Umbrella motion of propiolamide

Let x measure the pyramidal distortion at N in propiolamide (SMILES C#CC(N)=O), as mass-weighted distance from planarity along a relaxed path, in units of 0.62 √u Å. In cm⁻¹, on the whole line,

H = −43.9 d²/dx² + V, V = 282x² + 359x⁴.

V was fitted to MP2/def2-TZVPP energies for |x| ≤ 1.6 (rms error 30 cm⁻¹); the rounded numbers define H. Bound the lowest even and odd levels, E₀ and E₁, and their difference δ. All claims are about this model, not about experiment.

Bounds, including derived ones and any figure marked "at most", are rounded outwards (lower ones down, upper ones up). Widths, ratios and the percentage come from the printed numbers.

V has a single minimum, at x = 0, with harmonic quantum 222.5. A tangent to V as a function of x² is an oscillator that lies under it:

V ≈ −10.38 + 404.06x² + 359(x² − 0.17)².

Dropping the last term gives E₀ ≥ 122.8, from −10.38 + √(43.9·404.06). That falls short of the best upper bound below by 11% of the zero-point energy, 138.3. The tangent at x² = 0.4 gives E₁ ≥ 416.7, from −57.44 + 3√(43.9·569.2).

Bazley and Fox keep part of what was dropped: R² ≥ RPR for any projector P. For that take

V = −1163.16 + 1574.4x² + 359(x² − 1.8)².

Its oscillator has states |n⟩ at −1163.16 + 262.900(2n + 1), and R = x² − 1.8 has ⟨n|R|n⟩ = 0.08349(2n + 1) − 1.8 and ⟨n + 2|R|n⟩ = 0.08349√((n + 1)(n + 2)). The rest of V is 359R². With P on the first N states of a given parity, only finitely many levels move. For N = 1, R|0⟩ = −1.717|0⟩ + 0.1181|2⟩, so the even block is

[157.50, −72.76; −72.76, 156.34],

with lowest eigenvalue at least 84.15; the first unmoved even level is 1203. The smaller of the two bounds E₀, and is still below the tangent bound. Upper ends in the table are Ritz values in the same N + 1 states.

N | E₀ | E₁ | δ | width/final δ | time
1 | [84, 139] | [436, 453] | [297, 369] | 0.23 | 9 ms
2 | [137.81, 138.27] | [449.0, 451.3] | [310.7, 313.5] | 0.0089 | 7 ms
3 | [138.220, 138.267] | [451.10, 451.21] | [312.83, 312.99] | 0.00051 | 8 ms
4 | [138.26441, 138.26459] | [451.1984, 451.2017] | [312.9338, 312.9373] | 1.1×10⁻⁵ | 9 ms
5 | [138.26446, 138.26459] | [451.20116, 451.20151] | [312.93657, 312.93705] | 1.5×10⁻⁶ | 9 ms
6 | [138.26457698, 138.26457778] | [451.201475, 451.201494] | [312.93689, 312.93692] | 9.6×10⁻⁸ | 10 ms

The two brackets separate at N = 1. At N = 3 the lower bound on E₀ is off by at most 0.045 and the upper one by at most 0.0025. The last row also gives E₂ in [823.79333, 823.79375] and E₃ in [1238.0008, 1238.0012]. So the fundamental of propiolamide is 1.406 times the harmonic one, and the next spacing, in [372.59183, 372.59228], is provably larger than δ.

With the same V and other masses, and R chosen afresh for each:

change | kinetic coefficient | N | E₀ | δ | lower end/312.93689
D for H on N | 25.8 | 6 | [102.269, 102.270] | [228.44, 228.45] | 0.730
T for H on N | 19.7 | 6 | [87.9070, 87.9071] | [195.05, 195.06] | 0.623

Gaps and ratios use the printed bounds unless stated. Intermediate decimals and uncertified values are each rounded from full precision. The final bounds are the row N = 6, and the worked block is the row N = 1.